Bounds on ground-state correlations in the infinite-U Hubbard model on the face-centred cubic lattice at n = 7/8

Spin-½ electrons move on an infinite three-dimensional lattice, and the operators c are projected so that no site is doubly occupied. The bond vectors, in the lattice basis, are (1,0,0), (0,1,0), (0,0,1), (1,0,−1), (1,−1,0), (0,1,−1). Each site has twelve bonds.

  H = −Σ_bonds t T_ij,

with T_ij = Σ_σ (c†_iσ c_jσ + h.c.) and n_i = n_i↑ + n_i↓. Here t = −1. There are n = 7/8 electrons per site, and e is the ground-state energy per site. What can be proved about ⟨S(000)·S(001)⟩ and ⟨T(000,001)⟩, with S_i the spin at i, and about other local means, in any ground state averaged over the translations and point symmetries of H? Sites are named by position, so 100 is the site at (1,0,0).

Bounds and proved ranges are rounded outwards (lower ends down, upper ends up), and a tiny safety margin can shift even round values. Percentages and ratios come from the printed numbers.

Averaging also over spin rotations changes none of the means bounded here. The state's expectation values (moments) have the given density, and obey four more kinds of constraint. Minimizing and maximizing a mean over all symmetric moments that do so is a semidefinite program, whose dual certifies the range.

Positivity: ⟨O†O⟩ ≥ 0 for every O on one bond, and for all linear combinations of the following. Operators are taken from windows: those of radius 0 and 1, counted in bonds, around the sites 002 003 011 012 101 102 110 111 hold 8 and 44 sites. The largest supplies c_i. That of radius 0 supplies S_i; n_i; c†_i c_j; c_i c_j; ñ_i c_j; S_i c_j; S_i S_j; S_i c_l; ñ_i c_l. Here a pair i, j is a bond; l is two bonds from i; ñ_i = n_i − 2/3. Adjoints and all spin components are included. Positivity is also imposed for all O on the sites 010 011 100 101 110. These involve 450 moments and give e ≥ −1.172.

Energy: a ground state lies below every trial state. Uncorrelated sites, filled at random, have energy 0. A Fermi sea with one fixed spin direction on each site (a net spin of 0.44 per site) gives e ≤ −0.893. Separate rods holding 13/24 of the bonds, in matrix-product states of bond dimension 50, give e ≤ −0.676. So the moments' energy is held below −0.893.

Stationarity: ⟨[H, O]⟩ = 0 for every number-conserving O. A search among O of low degree gave no independent equations with no new moments.

Stability: the state is a ground state of H − μN for some chemical potential μ, so ⟨O†[H − μN, O]⟩ ≥ 0. This is imposed for linear combinations of one-site operators from the window of radius 0. Since μ is unknown, they have to conserve N. For Hermitian O it is the sum rule ⟨[O, [H, O]]⟩ ≥ 0:
  O = n(000) gives −12⟨T(000,001)⟩ ≥ 0.

The table has the proved ranges as constraints are added, and then as some are weakened again.
constraints | ⟨S(000)·S(001)⟩ | ⟨T(000,001)⟩ | seconds
single bonds and energy | −0.601 to 0.201 | −0.2501 to −0.1488 | <0.1
positivity and energy | −0.153 to 0.197 | −0.1953 to −0.1488 | 6
+ stationarity | −0.153 to 0.197 | −0.1953 to −0.1488 | 6
+ stability | −0.153 to 0.197 | −0.1953 to −0.1488 | 6
no energy ceiling | −0.180 to 0.219 | −0.1953 to 0.0001 | 5
no energy ceiling and no stability | −0.180 to 0.219 | −0.1953 to 0.1508 | 6
For ⟨S(000)·S(001)⟩, stationarity leaves the range as it is. With no ceiling it is 1.1 times as wide. For ⟨T(000,001)⟩, stationarity leaves the range as it is. With no ceiling it is 4.2 times as wide, and there stability cuts 44% of the range.

With all constraints, the proved ranges are these, beside uncertified values.
mean | bonds apart | proved range | best trial state
⟨T(000,001)⟩ | 1 | −0.1953 to −0.1488 | −0.1489
⟨T(001,110)⟩ | 2 | −0.220 to 0.160 | −0.078
⟨T(002,010)⟩ | 2 | −0.105 to 0.126 | −0.034
⟨S(000)·S(001)⟩ | 1 | −0.153 to 0.197 | 0.190
⟨S(001)·S(110)⟩ | 2 | −0.572 to 0.203 | 0.191
⟨S(002)·S(010)⟩ | 2 | −0.302 to 0.201 | 0.191
⟨n(000) n(001)⟩ | 1 | 0.749 to 0.795 | 0.760
⟨n(002) n(010)⟩ | 2 | 0.749 to 0.808 | 0.765
⟨n(001) n(110)⟩ | 2 | 0.749 to 0.823 | 0.764

The sign of the spin correlation is left open for ⟨S(000)·S(001)⟩, ⟨S(001)·S(110)⟩ and ⟨S(002)·S(010)⟩. The energy itself is known to 31% of the 0.893 gained over the uncorrelated sites: −1.172 ≤ e ≤ −0.893.